H in a tube of radius 6, m = 1: a moment bootstrap for the energy, and which identities to add

An electron moves at distance r from a charge 1 fixed at the origin, and at distance ρ from the z axis. A hard wall confines it to ρ ≤ 6. E is the lowest level with angular momentum 1 about the z axis. In atomic units
  H = −∇²/2 + V, with V = −1/r.
A large variational calculation gives E ≈ −0.075246 (computed). The task is to prove a lower bound without a basis set.

The configurations are 0 ≤ ρ ≤ r with ρ ≤ 6. The lowest state is unique and has no nodes beyond those that its symmetry forces, so it is χ times a function of r and ρ, where χ = x + iy. As ∇²χ = 0, ∇²(χf) = χΔf, where Δf = ∇²f + 2∇χ·∇f/χ. Then
  |∇r|² = 1, |∇ρ|² = 1, ∇r·∇ρ = ρ/r, Δr = 4/r, Δρ = 3/ρ.

Let ψ be the lowest state, ⟨X⟩ the mean of X with weight |ψ|², and g = ∇ ln(ψ/χ). For any function f, ⟨f(H − E)⟩ = 0, which after integrating by parts reads
  ⟨f|g|²/2 + f(V − E) − Δf/4⟩ = 0.
For any vector field Y, integrating by parts gives
  ⟨Y·g + div Y/2⟩ = 0,
where div includes the weight |χ|², so that div(h∇v) = ∇h·∇v + hΔv. Here Y and ∇f must stay bounded near the charges, have no jumps, and grow at most like a power, so that no boundary term is left. The bootstrap keeps a few of these identities, forgets that they come from a wave function, and allows any probability distribution of the configuration and of g that satisfies them. The bound is the lowest energy of any allowed distribution. An identity that this distribution already satisfies can't improve it alone. One that it violates may not either, if other distributions tie with it. To prove a bound, add the identities with multipliers, so that f and Y become sums. Completing the square in g gives
  ⟨f(V − E) − Δf/4 + div Y/2 − |Y|²/(2f)⟩ ≤ 0, provided that f ≥ 0.
So if the function in these brackets is nowhere negative with E₀ in place of E, then (E − E₀)⟨f⟩ ≥ 0, and E ≥ E₀. “Proved” means that this was verified rigorously for all configurations by Bernstein subdivision. Proved bounds are rounded down, and the gaps and their percentages come from the bounds and E as printed. Limits are for ε → 0⁺, and a vanishing probability can still add to a mean that is large there. The distributions are rounded, so they meet even the kept identities only to within about 3% of their terms.

Each round scans a list of 16 simple identities for single additions, taking each f with its matching Y. It also looks for groups, by adding all the identities up to some degree and, if they gain, dropping the least useful in turn. It sets aside additions that gain too little, are numerically doubtful, or would bring more than 6 new identities or 17 in all. Of the rest it keeps the one with the largest estimate of ln(old gap/new gap)/(n + 1), even if another has a better bound. Here n is the number of identities added, and the gap is to the computed E. Any other additions shown are picked afterwards, and only if their bounds are worse and don't nearly tie. The tests on the distributions also come afterwards, and play no part in the choice.

Start with (1) and (2):
  (1) f = 1: ⟨|g|²⟩/2 − ⟨1/r⟩ − E = 0.
  (2) Y = ∇r: ⟨∇r·g⟩ + 2⟨1/r⟩ = 0.
With f = 1 and Y = 0.5∇r, E ≥ −0.125 is proved, which leaves a gap of 0.050 to the computed E.
The allowed distribution with the lowest energy is about this one (computed), which no wave function has:
  probability 0.938 at r = 5, ρ = 5 (perpendicular to the axis), with g = −0.5∇r
  probability 0.062 at r = 1, ρ = 0 (along the axis), with g = −0.5∇r

Round 1. Some of the candidate identities, tested on this distribution with E = −0.125:
  (3) Y = ρ∇ρ: ⟨ρ∇ρ·g⟩ + 2 = 0.
    Here the left side is −2.35 + 2.00 ≈ −0.35.
  (4) f = r: ⟨r|g|²⟩/2 − ⟨1/r⟩ − 1 − E⟨r⟩ = 0.
    Here the left side is 0.59 − 0.25 − 1.00 + 0.59 ≈ −0.07.
  (5) f = ρ²: ⟨ρ²|g|²⟩/2 − 2 − ⟨ρ²/r⟩ − E⟨ρ²⟩ = 0.
    Here the left side is 2.93 − 2.00 − 4.69 + 2.93 ≈ −0.83.
  (6) f = r²: ⟨r²|g|²⟩/2 − 5/2 − ⟨r⟩ − E⟨r²⟩ = 0.
    Here the left side is 2.94 − 2.50 − 4.75 + 2.94 ≈ −1.37.
  (7) Y = r²∇r: ⟨r²∇r·g⟩ + 3⟨r⟩ = 0.
    Here the left side is −11.8 + 14.3 ≈ 2.5.
  (8) Y = rρ²∇r: ⟨rρ²∇r·g⟩ + 7⟨ρ²⟩/2 = 0.
    Here the left side is −58.6 + 82.1 ≈ 23.5.
  (9) f = rρ²: ⟨rρ²|g|²⟩/2 − 2⟨r⟩ − 2⟨ρ²/r⟩ − ⟨ρ²⟩ − E⟨rρ²⟩ = 0.
    Here the left side is 14.7 − 9.5 − 9.4 − 23.5 + 14.7 ≈ −13.0.
  (10) Y = ρ²∇r: ⟨ρ²∇r·g⟩ + 3⟨ρ²/r⟩ = 0.
    Here the left side is −11.7 + 14.1 ≈ 2.4.
Adding identities to those kept so far would give (computed):
  (3): no gain (meaning under about 1% of what is left to gain)
  (10): no gain
  (4), (5), (6), (7), (8) and (9): E ≥ −0.109
Keep (4), (5), (6), (7), (8) and (9). Leaving one of them out would give, for example (computed):
  (4), (5), (6), (7) and (8) alone: no gain
  (4), (5), (6), (7) and (9) alone: no gain
With f = 1 − 0.185r + 0.055r² + 0.0309ρ² − 0.0133rρ² and Y = (0.408 + 0.02r² − 0.005rρ²)∇r, E ≥ −0.11 is proved, which leaves a gap of 0.035.
The allowed distribution with the lowest energy is about this one (computed), which no wave function has:
  probability 0.54 at r = 2.7, ρ = 0 (along the axis), with g = −0.614∇r
  probability 0.32 at r = 6, ρ = 6 (at the wall, perpendicular to the axis), with g = −0.438∇r
  probability 0.14 at r = 7.2, ρ = 6 (at the wall, at 56° to the axis), with g = −0.808∇r
  probability 0.015ε at r = ε, ρ = 0 (at the origin, along the axis), with g = −0.408∇r

Round 2. Some of the candidate identities, tested on this distribution with E = −0.11:
  (3) as above.
    Here the left side is −1.41 + 2.00 ≈ 0.59.
  (11) Y = r∇r: ⟨r∇r·g⟩ + 5/2 = 0.
    Here the left side is −2.55 + 2.50 ≈ −0.05.
  (10) as above.
    Here the left side is −9.12 + 7.86 ≈ −1.26.
  (12) Y = rρ∇ρ: ⟨rρ∇ρ·g⟩ + 2⟨r⟩ + ⟨ρ²/r⟩/2 = 0.
    Here the left side is −9.12 + 8.77 + 1.31 ≈ 0.96.
Adding identities to those kept so far would give (computed):
  (3), (10), (11) and (12): E ≥ −0.101
  (12): E ≥ −0.107
  (10): E ≥ −0.105
Keep (3), (10), (11) and (12). Leaving one of them out would give, for example (computed):
  (3), (11) and (12) alone: E ≥ −0.103
  (3), (10) and (11) alone: E ≥ −0.104
With f = 1 − 0.4033r + 0.083r² + 0.073ρ² − 0.0192rρ² and Y = (0.306 − 0.09r + 0.034r² + 0.02ρ² − 0.008rρ²)∇r + (0.048ρ − 0.007rρ)∇ρ, E ≥ −0.102 is proved, which leaves a gap of 0.027.
One more round was tried, but did not end in a better proved bound.

With 12 identities, the gap is 54% of the first one.